Two-dimensional Be²⁺ with a screening length of 1, odd under reflection: a lower bound from the local energy, built term by term

Electrons 1 and 2 move in the xy plane around a fixed nucleus of charge 4. Their distances from it are a and b, and from each other u, and ∇ acts on the coordinates of both. A plasma screens each interaction over a length of 1. E is the lowest level with orbital angular momentum 0 whose spatial wave function is odd under y → −y. In atomic units
  H = −∇²/2 + V, with V = −4 exp(−a)/a − 4 exp(−b)/b + exp(−u)/u.
A large variational calculation gives E ≈ −1.21537 (computed). The task is to prove a lower bound without a basis set.

For x ≥ 0, 1 − 2x/(2 + x) ≤ exp(−x) ≤ 1 − 12x/(12 + 6x + x²). So for lower bounds V may be replaced by the smaller, rational
  V = −4/a − 4/b + 1/u + 48/(12 + 6a + a²) + 48/(12 + 6b + b²) − 2/(2 + u).
The configurations are |a − b| ≤ u ≤ a + b. The cosines of the triangle's angles at 1, 2 and the nucleus are c₁ = (a² + u² − b²)/(2au), c₂ = (b² + u² − a²)/(2bu) and c = (a² + b² − u²)/(2ab). The Cartesian coordinates x₁, y₁, x₂, y₂ are measured from the nucleus. The lowest state is unique and has no nodes beyond those that its symmetry forces, so it is χ times a function of a, b and u that is symmetric in a and b, where χ = x₁y₂ − y₁x₂. As ∇²χ = 0, ∇²(χf) = χΔf, where Δf = ∇²f + 2∇χ·∇f/χ. Then
  |∇a|² = 1, |∇b|² = 1, |∇u|² = 2, ∇a·∇b = 0, ∇a·∇u = c₁, ∇b·∇u = c₂, Δa = 3/a, Δb = 3/b, Δu = 6/u.

The local energy of φ = χ exp(−S) is
  W = Hφ/φ = V + ΔS/2 − |∇S|²/2.
For any state ψ of this form, integration by parts gives ⟨ψ|H − W|ψ⟩ = ∫|∇ψ − ψ∇φ/φ|²/2 ≥ 0, so E ≥ inf W (Barta's inequality). Here S must be finite inside the region. It may have cusps, but no kink across a surface, which would add a delta function to W. W is concave in the coefficients of S, so optimizing them is a convex problem with one constraint for each configuration, and only a few constraints are active. Adding a multiple of f to S changes W at the rate Δf/2 − ∇S·∇f. It can raise the best bound by at most its coefficient times the sum of these rates, weighted by the active constraints' Lagrange multipliers. Limits are for ε → 0⁺. Where W diverges, the constraint is that its leading coefficient is not negative, and the rates are those of that coefficient. The rates use the printed coefficients. Multipliers and optimized values are only computed. The multipliers add up to 1, apart from those where W diverges, and negligible ones are left out. “Proved” means that W ≥ the bound, with its denominators cleared, was verified rigorously for all configurations by Bernstein subdivision. Proved bounds are rounded down, and the gaps and their percentages come from the bounds and E as printed.

Start with S = α(a + b) + βu, for which
  W = (3α − 8)/(2a) + (3α − 8)/(2b) + (3β + 1)/u − α² − β² − αβc₁ − αβc₂ + 48/(12 + 6a + a²) + 48/(12 + 6b + b²) − 2/(2 + u).
With β = 0.01 and α = 2.7, E ≥ −7.4 is proved, which leaves a gap of 6.2 to the computed E.
At the optimum, the active constraints are:
  (1) a = 1003, b = 1002, u = 5 (0° apart as seen from the nucleus): multiplier 0.91
  (2) a = 400, b = 400, u = 800 (in line on opposite sides of the nucleus): multiplier 0.09
  (3) a = 1 + ε, b = ε, u = 1 (electron 2 at the nucleus, in line on the same side of the nucleus): εW → 3α/2 − 4, multiplier 3.6
Constraint (2) lies on a = 0.5u, b = 0.5u, where
  W = 3(2α + β − 5)/u − (α + β)² + 96/(12 + 3u + 0.25u²) − 2/(2 + u).

Each new term comes from a scan of simple ones, with constants sized from the variational wave function. Every candidate in turn is added, with all the coefficients roughly optimized, and one is picked by how much of the gap it closes, with a penalty for a long Δf. The other candidates shown are sampled afterwards, favouring those that gain, but leaving out any that beat it or nearly tie. Pairs of the candidates shown are tried too, though some may be skipped. A pair is kept only if it looks clearly better than those tried that include the term picked and have no tiny coefficient. The search also tries dropping a term that it added earlier, or changing any constant in it. These tries are reported only when they are adopted.

Round 1. About 120 candidates are tried for a term γf, including these:
  f = ab/(a + b + u), Δf = 3a/(b(a + b + u)) + 3b/(a(a + b + u)) − a(5 + 2c₂)/(a + b + u)² − 6ab/(u(a + b + u)²) − b(5 + 2c₁)/(a + b + u)² + 4ab(2 + c₁ + c₂)/(a + b + u)³.
  f = u²/(5 + u), Δf = 16/(5 + u) − 14u/(5 + u)² + 4u²/(5 + u)³.
  f = u²/(2 + u), Δf = 16/(2 + u) − 14u/(2 + u)² + 4u²/(2 + u)³.
  f = ab/(10 + a + b + u), Δf = 3a/(b(10 + a + b + u)) + 3b/(a(10 + a + b + u)) − a(5 + 2c₂)/(10 + a + b + u)² − 6ab/(u(10 + a + b + u)²) − b(5 + 2c₁)/(10 + a + b + u)² + 4ab(2 + c₁ + c₂)/(10 + a + b + u)³.
  f = a²/(3 + a) + b²/(3 + b), Δf = 8/(3 + a) − 7a/(3 + a)² + 2a²/(3 + a)³ + 8/(3 + b) − 7b/(3 + b)² + 2b²/(3 + b)³.
  f = ab/(a + b), Δf = 3a/(b(a + b)) + 3b/(a(a + b)) − 5a/(a + b)² − 5b/(a + b)² + 4ab/(a + b)³.
With all the coefficients optimized again:
  f | rates at (1), (2), (3) | weighted sum | best γ | bound
  ab/(a + b + u) | −1.5, −0.68, 0.75 | 1.3 | 0.47 | −6.7
  u²/(5 + u) | 0.475, −5.42, 0 | −0.056 | no gain (meaning under about 1% of what is left to gain)
  u²/(2 + u) | 0.544, −5.42, 0 | 0.0072 | no gain
  ab/(10 + a + b + u) | −1.5, −0.68, 0.13 | −0.96 | no gain
  a²/(3 + a) + b²/(3 + b) | −5.4, −5.4, 0 | −5.4 | −2.0 | −1.6
  ab/(a + b) | −1.3, −1.4, 1.5 | 4.1 | 0.20 | −6.6
Keep a²/(3 + a) + b²/(3 + b), so that S = α(a + b) + βu + γ(a²/(3 + a) + b²/(3 + b)).
With γ = −2, β = −0.04 and α = 2.9, E ≥ −1.61 is proved, which leaves a gap of 0.39.
At the optimum, the active constraints are:
  (1) a = 6.98, b = 0.48, u = 6.5 (in line on the same side of the nucleus): multiplier 0.54
  (2) a = 0.65, b = 0.65, u = 1.3 (in line on opposite sides of the nucleus): multiplier 0.46

Round 2. About 120 candidates are tried for a term δf, including these:
  f = b²/(1 + a + u) + a²/(1 + b + u).
  f = (b − u)²/(0.3 + a) + (a − u)²/(0.3 + b).
  f = u²/(3 + a + b + u), Δf = 16/(3 + a + b + u) − 3u²/(a(3 + a + b + u)²) − 3u²/(b(3 + a + b + u)²) − 2u(7 + 2c₁ + 2c₂)/(3 + a + b + u)² + 4u²(2 + c₁ + c₂)/(3 + a + b + u)³.
  f = b²/(10 + a + u) + a²/(10 + b + u).
  f = a²/(1 + a) + b²/(1 + b), Δf = 8/(1 + a) − 7a/(1 + a)² + 2a²/(1 + a)³ + 8/(1 + b) − 7b/(1 + b)² + 2b²/(1 + b)³.
  f = au/(a + u) + bu/(b + u).
With all the coefficients optimized again:
  f | rates at (1), (2) | weighted sum | best δ | bound
  b²/(1 + a + u) + a²/(1 + b + u) | −3.3, 0.82 | −1.4 | −0.15 | −1.45
  (b − u)²/(0.3 + a) + (a − u)²/(0.3 + b) | −0.35, −5.9 | −2.9 | −0.022 | −1.56
  u²/(3 + a + b + u) | 1.2, −0.78 | 0.29 | 0.22 | −1.54
  b²/(10 + a + u) + a²/(10 + b + u) | −1.0, 0.18 | −0.46 | −0.16 | −1.55
  a²/(1 + a) + b²/(1 + b) | −0.12, 0.57 | 0.20 | 0.70 | −1.50
  au/(a + u) + bu/(b + u) | 0.75, −0.61 | 0.12 | 0.27 | −1.58
Keep b²/(1 + a + u) + a²/(1 + b + u), so that S = α(a + b) + βu + γ(a²/(3 + a) + b²/(3 + b)) + δ(b²/(1 + a + u) + a²/(1 + b + u)).
With δ = −0.15, γ = −1.6, β = −0.12 and α = 2.8, E ≥ −1.46 is proved, which leaves a gap of 0.24.
At the optimum, the active constraints are:
  (1) a = 0.56, b = 0.56, u = 0.93 (112° apart as seen from the nucleus): multiplier 0.5
  (2) a = 6.44, b = 0.66, u = 6.13 (59° apart as seen from the nucleus): multiplier 0.37
  (3) a = 1.64, b = 0.46, u = 1.39 (50° apart as seen from the nucleus): multiplier 0.08
  (4) a = 1/ε + 15, b = 15, u = 1/ε + 30 (electron 1 far away, in line on opposite sides of the nucleus): multiplier 0.05
Constraint (4) lies on a = 1/ε + 0.5ℓ, b = 0.5ℓ, u = 1/ε + ℓ for some ℓ, where
  W → (3α − 3δ − 8)/ℓ − (α + β + γ + δ)²/2 + 48/(12 + 3ℓ + 0.25ℓ²) + 4γ/(3 + 0.5ℓ) − 7γℓ/(4(3 + 0.5ℓ)²) + γℓ²/(4(3 + 0.5ℓ)³) − (α + β − 2δ + γℓ/(3 + 0.5ℓ) − 0.25γℓ²/(3 + 0.5ℓ)²)²/2.

Round 3. Try other constants in the term a²/(3 + a) + b²/(3 + b), written as a²/(k + a) + b²/(k + b):
  k = 0.5: −2.403
  k = 1: −1.964
  k = 10: −1.396
  k = 20: −1.799
Keep k = 10, so that S = α(a + b) + βu + γ(a²/(10 + a) + b²/(10 + b)) + δ(b²/(1 + a + u) + a²/(1 + b + u)).
With δ = −0.2, γ = −3, β = −0.11 and α = 2.67, E ≥ −1.401 is proved, which leaves a gap of 0.19.
At the optimum, the active constraints are:
  (1) a = 1.37, b = 0.66, u = 1.4 (79° apart as seen from the nucleus): multiplier 1
  (2) a = ε + ε², b = ε², u = ε (both at the nucleus, in line on the same side of the nucleus): ε²W → 3α/2 − 4, multiplier 0.44

Round 4. About 120 candidates are tried for a term ηf, including these:
  f = b(a − u)/(3 + a + u) + a(b − u)/(3 + b + u).
  f = (a − b)²/(5 + a + b)², Δf = 6(a − b)/(a(5 + a + b)²) − 6(a − b)/(b(5 + a + b)²) + 4/(5 + a + b)² − 6(a − b)²/(a(5 + a + b)³) − 6(a − b)²/(b(5 + a + b)³) + 12(a − b)²/(5 + a + b)⁴.
  f = (a − u)²/(3 + a + u) + (b − u)²/(3 + b + u).
  f = (a − b)²/(5 + u), Δf = 6(a − b)/(a(5 + u)) − 6(a − b)/(b(5 + u)) + 4/(5 + u) − 6(a − b)²/(u(5 + u)²) + 4(a − b)(c₂ − c₁)/(5 + u)² + 4(a − b)²/(5 + u)³.
  f = u²/(1 + a + b + u), Δf = 16/(1 + a + b + u) − 3u²/(a(1 + a + b + u)²) − 3u²/(b(1 + a + b + u)²) − 2u(7 + 2c₁ + 2c₂)/(1 + a + b + u)² + 4u²(2 + c₁ + c₂)/(1 + a + b + u)³.
  f = au/(1 + a + u) + bu/(1 + b + u).
With all the coefficients optimized again:
  f | rates at (1), (2) | weighted sum | best η | bound
  b(a − u)/(3 + a + u) + a(b − u)/(3 + b + u) | −0.14, 0 | −0.14 | −0.14 | −1.380
  (a − b)²/(5 + a + b)² | 0.024, 0 | 0.024 | 0.70 | −1.386
  (a − u)²/(3 + a + u) + (b − u)²/(3 + b + u) | 0.66, 0 | 0.66 | 0.094 | −1.338
  (a − b)²/(5 + u) | 0.14, 0 | 0.14 | 0.22 | −1.369
  u²/(1 + a + b + u) | 0.22, 0 | 0.22 | 0.35 | −1.332
  au/(1 + a + u) + bu/(1 + b + u) | −0.35, 0 | −0.35 | −0.22 | −1.351
Keep u²/(1 + a + b + u), so that S = α(a + b) + βu + γ(a²/(10 + a) + b²/(10 + b)) + δ(b²/(1 + a + u) + a²/(1 + b + u)) + ηu²/(1 + a + b + u).
With η = 0.35, δ = −0.2, γ = −2.74, β = −0.32 and α = 2.67, E ≥ −1.336 is proved, which leaves a gap of 0.12.

So far, S = 2.67(a + b) − 0.32u − 2.74(a²/(10 + a) + b²/(10 + b)) − 0.2(b²/(1 + a + u) + a²/(1 + b + u)) + 0.35u²/(1 + a + b + u)
gives E ≥ −1.336. The gap is 2.0% of the first one. Optimized, all the terms give −1.332, and leaving out one that was added earlier would give:
  without a²/(10 + a) + b²/(10 + b): −6.5
  without b²/(1 + a + u) + a²/(1 + b + u): −1.47

The search went further. Those steps are left out, as each gained little or was not proved, but they did lead to a better bound. The best one proved is E ≥ −1.325, which leaves a gap of 0.11, and comes from
  S = 2.67(a + b) − 0.306u − 2.54(a²/(10 + a) + b²/(10 + b)) − 0.2(b²/(1 + a + u) + a²/(1 + b + u)) + 0.33u²/(1 + a + b + u) − 0.1 ln(3 + a² + b²).